Ten spin-½ electrons on Haldane's sphere at 2l = 8 with softened Coulomb repulsion in the n = 1 level, total spin 2

N = 10 spin-½ electrons share the 9 orbitals of one Landau level on a sphere, a finite shell with l = 4. That is one flux quantum below the value 2l = N − 1 of the ferromagnetic ν = 1 state. With n_m the number of pairs of angular momentum 2l − m (spin triplets for odd m, singlets otherwise), and Haldane's pseudopotentials V_m as coefficients,
H = 0.2838 n₀ + 0.2735 n₁ + 0.2648 n₂ + 0.2575 n₃ + 0.2514 n₄ + 0.2465 n₅ + 0.2429 n₆ + 0.2405 n₇ + 0.2393 n₈.
These are the rounded values for 1/√(r² + 9) (in units of e²/εℓ) in the n = 1 Landau level, with r the chord in magnetic lengths ℓ and radius √3. There is no neutralizing background. Bound the lowest energy E with total spin S = 2.

Bounds are rounded outwards (lower ones down, upper ones up), and the certificate's constant down. Gaps come from the printed numbers.

The 9 numbers n_m ≥ 0 sum to 45, of which S(S + 1)/2 + 3N(N − 2)/8 = 33 are triplets. Spread evenly over the pair states they give 11.79574, the mean energy of all 2,700 states with S = S_z = 2. The best S = 2 vector in 226 occupation states (30 ms) gives E ≤ 11.74392. Gaps to the upper bound are given as shares of the 0.05182 gained below that mean.

Minimizing ⟨H⟩ over mean n_m, under conditions that every state obeys, bounds E from below. The rank-k density multipole has the square G_k = 10 + 2 Σ R_k(m) n_m ≥ 0, where the 6j symbol in R_k(m) = 9(−1)^m{4 4 8−m; 4 4 k} makes it a polynomial in x = (8 − m)(9 − m)/40 − 1: R₁ = x, R₂ = (120 x² + 3 x − 40)/77. The spin density gives G′_k = 30 + 2 (Σ_triplet − 3 Σ_singlet) R_k n_m ≥ 0. The eight holes form h_m = n_m − (1/9) w_m ≥ 0 pairs in a channel of w_m states, so n₀ ≥ 17/9, n₁ ≥ 5, n₂ ≥ 13/9 and so on.
With G₁ alone, the minimum 11.74033 has n₁ = 53/13, n₂ = 12 and n₃ = 376/13, where R₁ ≈ 0.400, 0.050, −0.250 and G₁ = 0.
With G₁ and G₂ alone, the minimum 11.74203 has n₁ ≈ 17.26, n₂ ≈ 10.58, n₅ ≈ 15.74 and n₈ ≈ 1.42, where R₂ ≈ −0.255, −0.514, 0.217, 1.000 and G₁ = G₂ = 0.
With G₁, …, G₃ alone, the minimum 11.74227 has n₀ ≈ 0.976, n₁ ≈ 15.47, n₂ = 806/75, n₅ ≈ 17.53 and n₆ ≈ 0.277, where R₃ ≈ 0.255, −0.509, −0.155, 0.248, −0.217 and G₁ = G₂ = G₃ = 0.
With G₁, …, G₄ alone, the minimum 11.74278 has n₀ = 26/15, n₁ ≈ 13.42, n₂ = 154/15, n₃ ≈ 4.47, n₅ ≈ 12.79 and n₇ = 104/45, where R₄ ≈ 0.098, −0.392, 0.360, 0.290, −0.474, 0.500 and G₁ = G₂ = G₃ = G₄ = 0.
Each row gives the bound, and the multipole that its minimum violates most (relative to its constant term), both from unrounded n_m.
conditions | E ≥ | gap | worst multipole | time
G_k, k ≤ 1 | 11.74033 | 6.9% | G₂ = −29 | <1 ms
G_k, k ≤ 2 | 11.74203 | 3.6% | G′₄ = −30 | <1 ms
G_k, k ≤ 3 | 11.74227 | 3.2% | G₄ = −11 | <1 ms
G_k, k ≤ 4 | 11.74278 | 2.2% | G′₄ = −11 | <1 ms
G_k, k ≤ 5 | 11.74278 | 2.2% | G′₄ = −11 | <1 ms
G_k, k ≤ 6 | 11.74278 | 2.2% | G′₄ = −11 | <1 ms
G_k, k ≤ 8 | 11.74285 | 2.1% | G′₄ = −6.1 | <1 ms
all G_k, G′_k | 11.74295 | 1.9% | all ≥ 0 | 1 ms
+ holes | 11.74308 | 1.6% | all ≥ 0 | 2 ms
Onsager's choice, subtracting the potential's own multipole expansion, gives 11.74041 (gap 6.8%).

A rounded certificate for the full linear program subtracts
0.012308 G₁ + 0.000086 G₂ + 0.000001 G₄ + 0.000022 G′₄ + 0.000327 h₀ + 0.000001 h₆ + 0.000167 h₈ + 0.000011 (triplets − 33)
from H, leaving the constant −0.1236103 and pair energies ≥ 0.2637033. So E ≥ 45·0.2637033 − 0.1236103 ≥ 11.74303. The best trial state's excess of 0.00089 over that sits, by unrounded values, in h₀ (35%), G′₄ (29%), G₂ (22%) and h₈ (8%), with the other 6% in smaller terms. The unrounded certificate, which isn't printed, proves the stronger 11.74308.

For cubic O, O†O + OO† has no three-body part, so it constrains the n_m too. Its positivity for O = a†a†a† (T1: 18 blocks up to 3×3, 20 ms) gives 11.74338 (gap 1.0%). Adding O = a†a†a (T2: 24 blocks up to 9×9, 40 ms) gives 11.74346 (gap 0.89%). In all, 11.74346 ≤ E ≤ 11.74392, with the lower bound from the run with T2, whose own certificate isn't printed.

The mean n_m at each optimum, and the structure factor from all the unrounded n_m (uncertified):
m | x | spread evenly | linear program | + T1, T2 | best trial
0 | 0.80 | 4.53 | 1.89 | 1.89 | 2.83
1 | 0.40 | 13.75 | 13.99 | 15.00 | 13.57
2 | 0.05 | 3.47 | 7.57 | 4.49 | 4.44
3 | −0.25 | 10.08 | 6.40 | 9.04 | 10.20
4 | −0.50 | 2.40 | 1.88 | 3.52 | 2.23
5 | −0.70 | 6.42 | 10.45 | 6.54 | 6.89
6 | −0.85 | 1.33 | 0.56 | 1.73 | 1.99
7 | −0.95 | 2.75 | 2.16 | 2.42 | 2.34
8 | −1.00 | 0.27 | 0.11 | 0.37 | 0.52
G_k/10 for k = 1, …, 8, linear program: 0, 0, 0.19, 0, 1.24, 1.03, 0.08, 0.21.
+ T1, T2: 0.00, 0.05, 0.18, 0.19, 0.48, 0.60, 0.51, 0.55.
Best trial: 0.00, 0.22, 0.31, 0.42, 0.55, 0.44, 0.31, 0.57.

The same conditions, spin by spin:
S | E ≥ | E ≤
0 | 11.74351 | 11.74356
1 | 11.74349 | 11.74445
2 | 11.74346 | 11.74392
3 | 11.74344 | 11.74532
4 | 11.74359 | 11.75594
The ground state must have S ≤ 3. A Zeeman term −B S_z forces S = 4 when B > 0.01250.